Bounds from closed walks for the mass-imbalanced Hubbard model on a two-dimensional net with four-rings, hexagons and four sites per cell at n = 1

Spin-½ electrons move on an infinite two-dimensional lattice with sites A, B, C and D in each cell. Each cell's bonds, with the far end's cell offset in brackets, are of four types:
  α: A–D, B–C, C–B(0,1), D–A(0,1), with t↑ = 1, t↓ = 0.8
  β: C–D, with t↑ = 1, t↓ = 0.8
  γ: D–C(1,0), with t↑ = 1, t↓ = 0.8
  δ: A–B, with t↑ = 0.5, t↓ = 0.4
Coordination numbers are 3 for A and B, and 4 for C and D.

  H = Σ_bonds [−t↑ T↑_ij − t↓ T↓_ij] + Σ_sites U d_i,

with T↑_ij = c†_i↑ c_j↑ + h.c., T↓_ij = c†_i↓ c_j↓ + h.c., n_i = n_i↑ + n_i↓ and d_i = n_i↑ n_i↓. Here U = 2. There is n = 1 electron per site, with any magnetization, and e is the ground-state energy per site. What do closed walks prove about e and ⟨d⟩?

Bounds are rounded outwards (lower ones down, upper ones up), and a tiny safety margin can shift even round values. Gaps come from the printed bounds, as does the percentage after “at least”, which is rounded down.

The Langer–Mattis bound. The lattice is bipartite, with A and C on one side and B and D on the other, so averaging over particle–hole conjugation makes every ⟨n_iσ⟩ = ½. Then b_iσ = (2n_i,−σ − 1)c_iσ has {b, b†} = 1 and ⟨{c, b†}⟩ = 0, so c and b obey Pauli's principle as two orbitals would. Since d = (c†b + b†c)/4 + n_σ/2, H is quadratic in them apart from U/4 per site, and a level ε of the spin-up hopping matrix gives the block [[ε, 5/18], [5/18, 0]] for spin up and 0.8 times that for spin down, with U shared in the ratio of the hoppings. Filling the negative levels gives
  e ≥ 0.5 − avg √(0.81ε² + 0.25),
where avg is the mean over that matrix's spectrum. The Fermi sea of the mean hopping in a staggered magnetic field ±Δ has ⟨d_i⟩ = ¼ − m_i², m_i being its staggered shift of ⟨n_i↑⟩. With |U|m² ≥ 2Δm − Δ²/|U|,
  e ≤ 0.5 + Δ²/2 − avg √(0.81ε² + Δ²).

At wave vector k the levels solve ε⁴ − (6.25 + 2 cos k₁ + 4 cos k₂)ε² + 4.5 − 1.5 cos k₁ + 6 cos k₂ − cos(k₁ + k₂) − cos(k₁ − k₂) + 2 cos 2k₂ = 0. Let w count the walks of j steps to each site, weighted by the product of their t. Then Σw², averaged over the start, is M_2j = avg ε^2j.
  From A (and likewise B), by j:
    1: 1 on D(0,−1), D; 0.5 on B. Σw² = 2.25.
    2: 2.25 on A; 1.5 on C(0,−1), C; 1 on A(0,−1), A(0,1), C(1,−1), C(1,0). Σw² = 13.5625.
    3: 5.75 on D(0,−1), D; 4.125 on B; 2 on B(0,−1), B(0,1), B(1,0); 1.5 on D(−1,−1), D(−1,0); 1 on D(0,−2), D(0,1), B(1,−1), D(1,−1), D(1,0), B(1,1). Σw² ≈ 105.64.
    4: 13.5625 on A; 13.375 on C(0,−1), C; 9.75 on C(1,−1), C(1,0); 7.75 on A(0,−1), A(0,1); 3 on 4 sites; 2 on C(1,−2), C(1,1); 1.5 on 6 sites; 1 on 4 sites. Σw² ≈ 913.47.
  From C (and likewise D), by j:
    1: 1 on D(−1,0), B, D, B(0,1). Σw² = 4.
    2: 4 on C; 1.5 on A, A(0,1); 1 on A(−1,0), C(−1,0), A(−1,1), C(0,−1), C(0,1), C(1,0). Σw² = 26.5.
    3: 8 on D; 7 on D(−1,0); 5.75 on B, B(0,1); 2.5 on D(0,−1), D(0,1); 2 on D(−1,−1), D(−1,1); 1.5 on B(−1,0), B(−1,1); 1 on D(−2,0), B(0,−1), B(0,2), B(1,0), D(1,0), B(1,1). Σw² = 210.125.
    4: 26.5 on C; 13.375 on A, A(0,1); 11.25 on C(0,−1), C(0,1); 11 on C(−1,0), C(1,0); 9.75 on A(−1,0), A(−1,1); 3.5 on 4 sites; 3 on A(0,−1), A(0,2); 2 on A(−1,−1), A(−1,2); 1.5 on A(1,0), A(1,1); 1 on 6 sites. Σw² ≈ 1830.8.
Carried on to j = 6, this gives M_2 = (2 × 2.25 + 2 × 4)/4 = 3.125, M_4 = (2 × 13.5625 + 2 × 26.5)/4 = 20.03125, M_6 = 20209/128, M_8 ≈ 1372.1, M_10 ≈ 12642 and M_12 ≈ 121080. Numbers marked ≈ are rounded from exact fractions, which the later steps use.

In x = ε², the square root has negative even derivatives and positive odd ones. So Gauss's quadrature overestimates its mean, and Radau's, with an extra node at x = 0, underestimates it.
  One Gauss node, at M_2: e ≥ 0.5 − √(0.81 × 3.125 + 0.25) ≥ −1.1678.
  One Radau node, at M_4/M_2 = 6.41 with weight M_2²/M_4 = 625/1282, and Δ = 0.6: 0.5 + 0.18 − (657/1282) × 0.6 − (625/1282)√(0.81 × 6.41 + 0.36) gives e ≤ −0.7762.
More nodes are zeros of the orthogonal polynomials P_(j+1) = εP_j − a_j P_(j−1), with a_j = 3.125, 3.285, 15724/5475, 841375/286963, ≈3.0861, ≈2.6007. An equation with ≈ has rounded coefficients, and the nodes solve the exact one. Each sum is of weight × square root, and its bound is certified from unrounded values.
  Gauss, to M_6: 876x² − 8131x + 7862 = 0 at 1.09643 and 8.18553; 0.71385 × 1.06682 + 0.28615 × 2.62303 ≈ 1.51213, so e ≥ −1.0122.
  Radau, to M_8, Δ = 0.53: x² − 12.214x + 27.769 ≈ 0 at 3.02052 and 9.19344; 0.34685 × 0.53000 + 0.46651 × 1.65152 + 0.18664 × 2.77985 ≈ 1.47311, so e ≤ −0.8326.
  Gauss, to M_10: x³ − 15.3x² + 56.414x − 27.698 ≈ 0 at 0.57822, 4.85465 and 9.86723; 0.55199 × 0.84756 + 0.32214 × 2.04506 + 0.12587 × 2.87097 ≈ 1.48801, so e ≥ −0.9881.
  Radau, to M_12, Δ = 0.47: x³ − 17.901x² + 88.18x − 99.918 ≈ 0 at 1.61460, 6.03923 and 10.24702; 0.25070 × 0.47000 + 0.40598 × 1.23642 + 0.24918 × 2.26112 + 0.09414 × 2.91907 ≈ 1.45802, so e ≤ −0.8475.
Walks of 16 steps give −0.9822 ≤ e ≤ −0.8526, and of 24 steps give −0.9796 ≤ e ≤ −0.8556, and of 32 steps give −0.9792 ≤ e ≤ −0.8562, in <0.1 s. By Radau's rule the lower formula is at most −0.9790.

Anderson's bound instead spreads one cell of H − μN over equivalent terms of an operator h on the sites A00 B00 C00 D00 A01 C10, numbered from 1, and takes its lowest level over all particle numbers. Sites are named by position, so B10 is site B of cell (1,0). The best weights, at μ = 1, round to
  h = −1.64 T↓_14 − 0.26 T↓_23 − 1.3 T↓_45 − 0.8 T↓_34 − 0.8 T↓_46 − 0.4 T↓_12 − 2.04 T↑_14 − 0.33 T↑_23 − 1.63 T↑_45 − T↑_34 − T↑_46 − 0.5 T↑_12 + 2.05 d_1 + 1.01 d_2 + 0.94 d_5 − 0.19 d_3 + 4.31 d_4 − 0.12 d_6 − 1.02 n_1 − 0.51 n_2 − 0.47 n_5 + 0.1 n_3 − 2.16 n_4 + 0.06 n_6.
With 0, 1, 2, … electrons the lowest levels are about 0.00, −4.49, −7.17, −7.96, −8.421, −8.434, −8.436, −8.434, −8.412, −7.95, −7.17, −4.49, 0.00. The proved minimum gives e ≥ [−8.4362 + 1 × 4]/4 ≥ −1.1091. A separate certificate, not shown, has less rounded coefficients, and its own minimum over all particle numbers gives −1.1089.
Below, U varies, and the best bounds' gap is relative to |upper bound|.
U | Langer–Mattis | cluster | upper bound | gap
0.5 | −1.2329 | −1.4053 | −1.2122 | 1.7%
1 | −1.1355 | −1.2977 | −1.0891 | 4.3%
2 | −0.9792 | −1.1089 | −0.8562 | 14%
4 | −0.7602 | −0.8237 | −0.5511 | 38%
8 | −0.5100 | −0.4981 | −0.3041 | 64%
The cluster is better at U = 8. At large U the two formulas tend to −5.0625/|U| and −2.53125/|U|.

At U = 2, a Hartree–Fock state (local spins up to 0.25, hardly any net spin) improves the upper bound to −0.8608, so at least 3% of the gap between the two 32-step bounds lies on the upper side. Thus −0.9792 ≤ e ≤ −0.8608. The lower bound comes from walks of 32 steps, by a separate certificate that is not shown. Since e is concave in U with slope ⟨d⟩, the chord to U = 8 gives ⟨d⟩ ≥ (−0.4981 + 0.8608)/6 ≥ 0.060, and that to U = 0 gives ⟨d⟩ ≤ (−0.8608 + 1.3481)/2 ≤ 0.244. The bound −1.3481 at U = 0 is from the same Gauss rule. Uncertified, the lower formula's slope is 0.136, and the best trial state has 0.207.